Order of two Bloch levels at k = (1/2, 1/2, 1/2) in a body-centred tetragonal lattice with space group I4/mmm

A particle in the infinite continuum has H = −∇² + V, with

V = 0.3 C₁ − 0.5 C₂
C₁ = cos x cos z + cos y cos z
C₂ = cos x cos y

The coordinates are the phases bᵢ·r of the conventional cell's reciprocal basis, so ∇² = ∂x² + ∂y² + 0.75∂z², with energies in units of ħ²b₁²/2m. Reciprocal vectors G = (h, j, l) have integer entries with h + j + l even, and |G|² = h² + j² + 0.75l².

At Bloch vectors ±k, with k = (1/2, 1/2, 1/2), sector A is even under (x, y, z) → (−y, −x, z), and odd under (−x, y, z) and (x, y, −z). Sector B is even under (y, x, z) and (x, y, −z), and odd under (−y, −x, z). Bound their lowest levels, E_A and E_B, and Δ = E_B − E_A.

Bounds are rounded outwards (lower ones down, upper ones up), and each term in a sum's upper bound is rounded up. Percentages and bounds on Δ come from the printed numbers.

Term by term, V ≥ v = −(0.3×2 + 0.5×1) = −1.1.

Sector A has symmetrized waves of kinetic energy 0.6875, 2.1875, 2.6875, …, of which five are needed.

function | kinetic energy t | mean square
f₁ = sin(x/2) sin(y/2) sin(z/2) | 0.6875 | 1/8
f₂ = sin(x/2) sin(y/2) sin(3z/2) | 2.1875 | 1/8
f₃ = sin(3x/2) sin(y/2) sin(z/2) + sin(x/2) sin(3y/2) sin(z/2) | 2.6875 | 1/4
f₄ = sin(3x/2) sin(y/2) sin(3z/2) + sin(x/2) sin(3y/2) sin(3z/2) | 4.1875 | 1/4
f₅ = sin(3x/2) sin(3y/2) sin(z/2) | 4.6875 | 1/8

C₁f₁ = (1/2) f₁ − (1/2) f₂ − (1/4) f₃ + (1/4) f₄
C₂f₁ = (1/4) f₁ − (1/4) f₃ + (1/4) f₅
Vf₁ = 0.025 f₁ − 0.15 f₂ + 0.05 f₃ + 0.075 f₄ − 0.125 f₅

So f₁ has energy θ = 0.6875 + 0.025 = 0.7125, and squared couplings (after normalization) w₂ = 0.15² = 0.0225, w₃ = 0.05²×2 = 0.005, w₄ = 0.075²×2 = 0.01125 and w₅ = 0.125² = 0.015625. Orthogonal to f₁, H ≥ t + v ≥ 2.1875 − 1.1 = 1.0875. By the Schur complement, any E below 1.0875 with Σ w/(t + v − E) ≤ θ − E is a lower bound. At E = 0.646 the sum is 0.0225/0.4415 + 0.005/0.9415 + 0.01125/2.4415 + 0.015625/2.9415 ≤ 0.0510 + 0.0054 + 0.0047 + 0.0054 = 0.0665, and θ − E = 0.0665, so E_A ≥ 0.646. Temple's inequality, with variance Σw = 0.054375 and the second level at least 1.0875, gives 0.7125 − 0.054375/0.375 ≥ 0.567. V averages −0.125 in f₂, so f₁ + u f₂ has energy (0.7125 − 0.3 u + 2.0625 u²)/(1 + u²), and u = 0.11 gives E_A ≤ 0.697.

Sector B starts at t = 0.6875, 2.1875, 2.6875, …, of which five are needed.

function | t | mean square
g₁ = sin(x/2 + y/2) cos(z/2) | 0.6875 | 1/4
g₂ = sin(3x/2 + y/2) cos(z/2) + sin(x/2 + 3y/2) cos(z/2) | 2.6875 | 1/2
g₃ = sin(3x/2 − y/2) cos(z/2) − sin(x/2 − 3y/2) cos(z/2) | 2.6875 | 1/2
g₄ = sin(3x/2 + y/2) cos(3z/2) + sin(x/2 + 3y/2) cos(3z/2) | 4.1875 | 1/2
g₅ = sin(3x/2 + 3y/2) cos(z/2) | 4.6875 | 1/4

C₁g₁ = (1/4) g₂ + (1/4) g₄
C₂g₁ = −(1/4) g₁ + (1/4) g₃ + (1/4) g₅
Vg₁ = 0.125 g₁ + 0.075 g₂ − 0.125 g₃ + 0.075 g₄ − 0.125 g₅

Here θ = 0.6875 + 0.125 = 0.8125, and w₂ = 0.075²×2 = 0.01125, w₃ = 0.125²×2 = 0.03125, w₄ = 0.075²×2 = 0.01125 and w₅ = 0.125² = 0.015625. E must stay below 2.1875 − 1.1 = 1.0875. At E = 0.751 the sum is 0.0425/0.8365 + 0.01125/2.3365 + 0.015625/2.8365 ≤ 0.0509 + 0.0049 + 0.0056 = 0.0614, and θ − E = 0.0615, so E_B ≥ 0.751. Temple's inequality, with variance Σw = 0.069375, gives 0.8125 − 0.069375/0.275 ≥ 0.560. V averages 0.125 in g₃, so g₁ + u g₃ has energy (0.8125 − 0.5 u + 5.625 u²)/(1 + 2 u²), and u = 0.062 gives E_B ≤ 0.797.

So far 0.054 ≤ Δ ≤ 0.151, which already puts A lower. Now let P project on a sector's n functions of least kinetic energy, listed above or not. Ritz's upper bound ignores the rest. Schur's lower bound keeps the couplings to them, but lowers V to −1.1 among them. Aronszajn's lowers W = V + 1.1 ≥ 0 to WP(PWP)⁻¹PW, and also bounds the second level, which Temple's inequality needs.

sector | n | Ritz (upper) | Schur | Aronszajn | Temple | (upper − best lower)/splitting | time
A | 1 | 0.713 | 0.646 | 0.649 | 0.589 | 66% | 4 ms
A | 3 | 0.693 | 0.680 | 0.680 | 0.668 | 13% | 4 ms
A | 7 | 0.683687 | 0.683586 | 0.683589 | 0.683254 | 0.10% | 4 ms
A | 16 | 0.6836019 | 0.6836002 | 0.6836003 | 0.6835893 | 0.0016% | 4 ms
B | 1 | 0.813 | 0.751 | 0.754 | 0.560 | 60% | 4 ms
B | 4 | 0.790 | 0.778 | 0.778 | 0.768 | 12% | 5 ms
B | 9 | 0.78135 | 0.78109 | 0.78109 | 0.78040 | 0.27% | 3 ms
B | 21 | 0.7811336 | 0.7811302 | 0.7811302 | 0.7811103 | 0.0035% | 4 ms
B | 48 | 0.78113055 | 0.78113054 | 0.78113054 | 0.78113045 | 1.0×10⁻⁵% | 6 ms

Hence 0.09752864 ≤ Δ ≤ 0.09753025, and A is lower. Among all the levels at this k (uncertified), E_A is band 2 and E_B is shared by bands 3 and 4.

First-order perturbation theory gives Δ = 0.1. Second order gives 0.7125 − 0.0225/1.5 − 0.005/2 − 0.01125/3.5 − 0.015625/4 ≈ 0.68788 for A, which is provably too high, by about 4.4% of |Δ|. For B it gives 0.8125 − 0.0425/2 − 0.01125/3.5 − 0.015625/4 ≈ 0.78413, which is provably too high, by about 3.1% of |Δ|.

Against E_A ≈ 0.6836004 (from a more precise calculation), at n = 7 the Ritz value, 0.6836867, is 0.0000863 too high and the Schur bound, 0.6835865, is 0.0000139 too low. The omitted part of the state has mean kinetic energy 7.5 and mean potential −0.2 (uncertified), where the bound assumes −1.1. Giving every omitted function the least of their kinetic energies, 6.6875, makes the Schur bound 0.6835672, which multiplies its error by 2.4.